Effective mass along ∇x from the ground state's density, in a simple cubic lattice with space group P4₃32

In the infinite continuum, H = −∇² + (∇²√ρ)/√ρ has ground state √ρ, where

ρ = 1 + 0.7 C₁ + 0.6 C₂
C₁ = cos x cos y cos z + sin x sin y sin z
C₂ = sin 2x cos y sin z + cyclic

For small k along ∇x the lowest band is φ|k|². Bound φ = m/m*, which is also a mean-field condensate's superfluid fraction at this density. “+ cyclic” adds the two images, under x → y → z → x, of all the terms before it in its sum.

Bounds and percentage ranges are rounded outwards (lower limits down, upper ones up). Percentages come from the printed numbers.

For periodic u, the state √ρ exp(iκ(x + u)) has energy κ²J, where J = ⟨ρ|∇(x + u)|²⟩ is a mean over the cell. The best u is exact to order κ², so φ = min J. Subdividing the cell proves 0.07 ≤ ρ ≤ 2.4, so φ ≥ 0.07. By Cauchy–Schwarz, any conserved current also gives a lower bound. A uniform one gives φ ≥ 1/⟨1/ρ⟩ ≥ 0.64, and straight streamlines (Leggett) the mean of each line's harmonic mean, φ ≥ 0.67. At fixed x, ρ averages to 1, so no u(x) improves on φ ≤ 1.

Any u has a residual r = ∇·ρ∇(x + u), and correcting it would lower J by exactly ⟨r (−∇·ρ∇)⁻¹ r⟩. Replacing ρ there by its extremes puts the minimum between J − R/0.07 and J − R/2.4, where R = ⟨r (−∇²)⁻¹ r⟩. These 29 waves are needed, with −∇²f = tf:

wave | t | mean square
f₁ = cos x sin y sin z − sin x cos y cos z | 3 | 1/4
f₂ = cos 2x cos y sin z | 6 | 1/8
f₃ = cos x sin 2y cos z − sin x sin y sin 2z | 6 | 1/4
f₄ = sin y − cos z | 1 | 1
f₅ = cos 2x sin y + cos 2x cos z | 5 | 1/2
f₆ = sin x sin 2y − cos x sin 2z | 5 | 1/2
f₇ = cos 2y cos z + sin y cos 2z | 5 | 1/2
f₈ = sin 2x cos 2y + sin 2x cos 2z | 8 | 1/2
f₉ = cos 2x cos 2y cos z − cos 2x sin y cos 2z | 9 | 1/4
f₁₀ = sin 2x sin 2y sin z − sin 2x cos y sin 2z | 9 | 1/4
f₁₁ = cos x cos 2y sin 2z + sin x sin 2y cos 2z | 9 | 1/4
f₁₂ = sin 3y + cos 3z | 9 | 1
f₁₃ = cos 2x sin 2y sin 2z | 12 | 1/8
f₁₄ = sin 3x sin 2y + cos 3x sin 2z | 13 | 1/2
f₁₅ = cos 2x sin 3y − cos 2x cos 3z | 13 | 1/2
f₁₆ = sin 3y cos 2z − cos 2y cos 3z | 13 | 1/2
f₁₇ = cos 3x sin 2y cos z + sin 3x sin y sin 2z | 14 | 1/4
f₁₈ = cos 2x cos 3y sin z − cos 2x cos y sin 3z | 14 | 1/4
f₁₉ = sin x sin 3y sin 2z + cos x sin 2y cos 3z | 14 | 1/4
f₂₀ = sin 4x | 16 | 1/2
f₂₁ = cos 3x cos 2y sin 2z − sin 3x sin 2y cos 2z | 17 | 1/4
f₂₂ = sin 2x cos 3y sin 2z + sin 2x sin 2y sin 3z | 17 | 1/4
f₂₃ = cos 2x sin 3y cos 2z + cos 2x cos 2y cos 3z | 17 | 1/4
f₂₄ = sin 4x cos 2y − sin 4x cos 2z | 20 | 1/2
f₂₅ = sin 2x cos 4y − sin 2x cos 4z | 20 | 1/2
f₂₆ = sin 3x sin 3y sin 2z − cos 3x sin 2y cos 3z | 22 | 1/4
f₂₇ = cos 2x cos 3y sin 3z | 22 | 1/8
f₂₈ = sin 4x cos 2y cos 2z | 24 | 1/8
f₂₉ = sin 2x cos 4y cos 2z + sin 2x cos 2y cos 4z | 24 | 1/4

∇x·∇C₁ = f₁ and ∇x·∇C₂ = 2 f₂ + f₃. So u = 0 has r = 0.7 f₁ + 1.2 f₂ + 0.6 f₃ and R = 0.7²×(1/4)/3 + 1.2²×(1/8)/6 + 0.6²×(1/4)/6 ≈ 0.08583, giving −0.23 ≤ φ ≤ 0.97, which gains nothing from below. Next vary u in f₁, f₂ and f₃.

−∇·(C₁∇f₁) = −f₈ + (3/2) f₁₃
−∇·(C₂∇f₁) = (1/8) f₄ + (1/8) f₅ + (1/8) f₆ − (1/8) f₇ − (3/8) f₉ − (3/8) f₁₀ − (3/8) f₁₁ − (3/8) f₁₂ + (5/8) f₁₄ + (5/8) f₁₅ − (5/8) f₁₆ + (7/8) f₂₁ − (7/8) f₂₂ + (7/8) f₂₃
−∇·(C₁∇f₂) = −(1/2) f₆ + (3/4) f₁₁ + f₁₄ + (5/4) f₂₁
−∇·(C₂∇f₂) = (3/8) f₃ + (7/8) f₁₇ − (7/8) f₁₉ + f₂₀ + (5/4) f₂₄ + (11/8) f₂₆ − (3/2) f₂₈
−∇·(C₁∇f₃) = (1/4) f₄ + (1/2) f₅ + (1/2) f₇ − (3/4) f₉ − (3/4) f₁₀ + (3/4) f₁₂ + f₁₅ + f₁₆ − (5/4) f₂₂ + (5/4) f₂₃
−∇·(C₂∇f₃) = (3/4) f₂ − (3/8) f₃ + (1/2) f₈ + (7/8) f₁₇ − (7/4) f₁₈ + (7/8) f₁₉ − (5/4) f₂₅ + (11/8) f₂₆ − (11/4) f₂₇ − (3/2) f₂₉

With coefficients c₁, c₂ and c₃, J = 1 − 0.35 c₁ − 0.3 c₂ − 0.3 c₃ + 0.75 c₁² + 0.75 c₂² + 0.1125 c₂c₃ + 1.44375 c₃². Near its minimum, u = 0.23 f₁ + 0.19 f₂ + 0.1 f₃ has J ≈ 0.916 and
r = 0.01 f₁ + 0.015 f₂ − 0.02025 f₃ − 0.03475 f₄ − 0.05225 f₅ + 0.04925 f₆ − 0.01775 f₇ + 0.131 f₈ + 0.10425 f₉ + 0.10425 f₁₀ − 0.048 f₁₁ − 0.00075 f₁₂ − 0.2415 f₁₃ − 0.21925 f₁₄ − 0.15625 f₁₅ + 0.01625 f₁₆ − 0.15225 f₁₇ + 0.105 f₁₈ + 0.04725 f₁₉ − 0.114 f₂₀ − 0.287 f₂₁ + 0.20825 f₂₂ − 0.20825 f₂₃ − 0.1425 f₂₄ + 0.075 f₂₅ − 0.23925 f₂₆ + 0.165 f₂₇ + 0.171 f₂₈ + 0.09 f₂₉.
Then R ≈ 0.01216 (its largest parts being 15% from f₁₄, 10% from f₂₁ and 9.9% from f₄), so 0.74 ≤ φ ≤ 0.92. The best u has the symmetry of ∇x·∇ρ, and all such waves up to a cutoff give:

symmetrized waves in u | J ≤ | φ ≥ | φ ≤ | width/(1 − φ) | time
9 with t ≤ 6 | 0.92 | 0.75 | 0.91 | 156% | 3 ms
20 with t ≤ 11 | 0.92 | 0.77 | 0.91 | 137% | 0.9 ms
44 with t ≤ 19 | 0.905 | 0.837 | 0.903 | 64% | 1 ms
98 with t ≤ 33 | 0.900 | 0.881 | 0.900 | 19% | 2 ms
221 with t ≤ 56 | 0.8981 | 0.8927 | 0.8979 | 5.1% | 5 ms
465 with t ≤ 91 | 0.8976 | 0.8962 | 0.8976 | 1.4% | 13 ms

So 1.1140 ≤ m*/m ≤ 1.1159. The table's percentages take 1 − φ as 0.1024. Second order in ρ − 1 gives 1 − 0.08583, which is provably too high, by 16% to 18% of 1 − φ.

Changing the modulation gives:

ρ | second order | certified φ
1 + 0.35 C₁ + 0.3 C₂ | 0.979 | [0.977, 0.978]
1 + 0.6 C₂ | 0.955 | [0.953, 0.954]
1 + 0.7 C₁ | 0.959 | [0.956, 0.957]